An acceptor in a spherical valence band under uniaxial strain

The Luttinger parameters are γ₁ = 1 and γ₂ = γ₃ = 0.2. With spin-3/2 matrices J, in effective atomic units, H = 0.75p² − 0.2(p·J)² + 0.25J_z² − 1/r. Enclose E, the lowest level with F_z = L_z + J_z = 1/2 and even parity, in the 3D continuum.

Bounds are rounded outwards (lower ones down, upper ones up). Gaps and percentages come from the printed numbers.

The bands' inverse masses are 0.6 and 1.4. At p = 0 the states J_z = 3/2, 1/2, −1/2, −3/2 have energies 0.5625, 0.0625, 0.0625 and 0.5625, so the lowest edge is E₀ = 0.0625. The kinetic energy is ½p·Gp for a 12×12 matrix G, whose symmetric choice has eigenvalues 0.2 (×4), 1.2 (×6) and 2 (×2). The momenta commute, so 0.4iε_abc J_c can be added to G_ab for free, which makes them 0.6 (×10) and 3 (×2).

The kinetic energy is at least 0.3p², and the sector's lowest Coulomb level has n = 1, so E ≥ −1/(2·0.6·1²) + 0.0625 ≥ −0.7709. From above, the trial function e^(−λr) with nℓ, m, spin = 1s, 0, 1/2 has ⟨H⟩ = 0.5λ² − λ + 0.0625, and λ = 1 gives E ≤ −0.4375.

To prove E ≥ ε, show that H − ε has no negative eigenvalue. For a share t of the kinetic energy, write H − ε = [t(p² + λ²)/2 − 1/r] + W. The bracket is diagonal in the Sturmians, which are Coulomb functions with the common exponent λ and ⟨1/r⟩ = 1. Its entries are tλn − 1, with n = radial nodes + ℓ + 1, so only the first few are negative. W is a sum of squares ‖Xψ‖². Projecting each Xψ on a few Sturmians can only lower it, and leaves a finite matrix (Bazley–Fox).

Take t = 0.59, λ = 1.45 and ε = −0.5578, so that W = ½p·(G − 0.59)p + diag(0.5000625, 0.0000625, 0.0000625, 0.5000625). Drop the last term, which is positive. Let c₁ to c₇ be ψ's coefficients on (nℓ, m, spin) = (1s, 0, 1/2), (2s, 0, 1/2), (3s, 0, 1/2), (3d, 2, −3/2), (3d, 1, −1/2), (3d, 0, 1/2), (3d, −1, 3/2). The bracket is nonnegative on all others, and on these it gives
  −0.1445c₁² + 0.711c₂² + 1.5665c₃² + 1.5665c₄² + 1.5665c₅² + 1.5665c₆² + 1.5665c₇².
Projected on n ≤ 2, the term in p·(G − t)p adds
  0.2229(c₁ − (√3/3)c₃ + (80√3/123)c₄ − (40√6/123)c₆ + (80√3/123)c₇)²
  + 0.5943(c₄ − 0.8452c₅ + 0.6817c₆ − 0.4760c₇)²
  + 0.01773(c₅ − 0.7211c₆ + 0.6784c₇)²
  + 0.01542(c₆ − 0.5534c₇)²
  + 0.01175(c₇)².
The sum has the diagonal 0.0784, 0.711, 1.64, 2.44, 2.01, 2.01, 2.01. Eliminating c₇ down to c₁ gives the pivots 2.01, 1.93, 1.93, 2.31, 1.62, 0.711, 0.0049. With no negative pivots, E ≥ −0.5578.

Now every square is projected on n ≤ N + 1 and ℓ ≤ max ℓ + 1. The upper bound is Rayleigh–Ritz's on n ≤ N, with its own λ, and both are checked in interval arithmetic.
N | max ℓ | functions | λ | t | lower | upper | gap/binding | seconds, given λ
1 | 0 | 1 | 1.4 | 0.59 | −0.560 | −0.437 | 0.22 | 0.1
2 | 1 | 2 | 1.4 | 0.59 | −0.523 | −0.437 | 0.15 | 0.1
3 | 2 | 7 | 1.4 | 0.58 | −0.5126 | −0.493 | 0.035 | 0.1
5 | 4 | 21 | 1.4 | 0.58 | −0.5069 | −0.50299 | 0.0069 | 0.2
7 | 5 | 39 | 1.4 | 0.57 | −0.5054 | −0.50355 | 0.0033 | 0.2
10 | 6 | 82 | 1.4 | 0.57 | −0.50445 | −0.503766 | 0.0012 | 0.2
14 | 7 | 134 | 1.4 | 0.57 | −0.50409 | −0.503811 | 4.9e-4 | 0.3
20 | 8 | 260 | 1.4 | 0.57 | −0.503923 | −0.503821 | 1.8e-4 | 0.5
28 | 10 | 468 | 1.4 | 0.57 | −0.503863 | −0.503822 | 7.2e-5 | 1
34 | 12 | 682 | 1.4 | 0.57 | −0.503846 | −0.503823 | 4.1e-5 | 2
λ and t are only roughly tuned in each row, so a row can do worse than an earlier bound. The binding energy obeys 0.566323 ≤ E₀ − E ≤ 0.566346, and relative gaps use its lower end. The earlier lower bounds fall short of the best upper one by 47% (heaviest mass) and 9.5% (the worked projection).

Keeping only the lowest angular momenta, at N = 20 and the same λ, with t searched afresh:
max ℓ | its weight in ψ at N = 34 (uncertified) | lower | upper
0 | 0.9595 | −0.525 | −0.437
2 | 0.0404 | −0.50394 | −0.503762
4 | 3.9e-5 | −0.503923 | −0.503821
6 | 3.3e-8 | −0.503923 | −0.503821

The best Ritz function's moments (uncertified), with the first trial's in brackets, are ⟨1/r⟩ ≈ 1.16 (1.00), ⟨r⟩ ≈ 1.32 (1.50), ⟨p²⟩ ≈ 1.48 (1.00), ⟨J_z⟩ ≈ 0.485 (0.500) and ⟨J_z²⟩ ≈ 0.303 (0.250).

Varying the coefficient of J_z²:
coefficient of J_z² | E₀ | binding at least | at most
0 | 0 | 0.58540 | 0.58546
0.125 | 0.03125 | 0.57413 | 0.57419
0.25 | 0.0625 | 0.56632 | 0.56635
0.5 | 0.125 | 0.55601 | 0.55607
1 | 0.25 | 0.54473 | 0.54479

The sector's lowest level of H + gJ_z² is concave in g, and its slope is the mean ⟨J_z²⟩. So the chords between lower bounds at ±g and E ≤ −0.503823 enclose that mean.
g | lower at g | lower at −g | mean ≥ | ≤
0.07 | −0.482907 | −0.525403 | 0.2988 | 0.3083
0.007 | −0.501727 | −0.505972 | 0.2994 | 0.3070
0.0008 | −0.503604 | −0.504089 | 0.273 | 0.333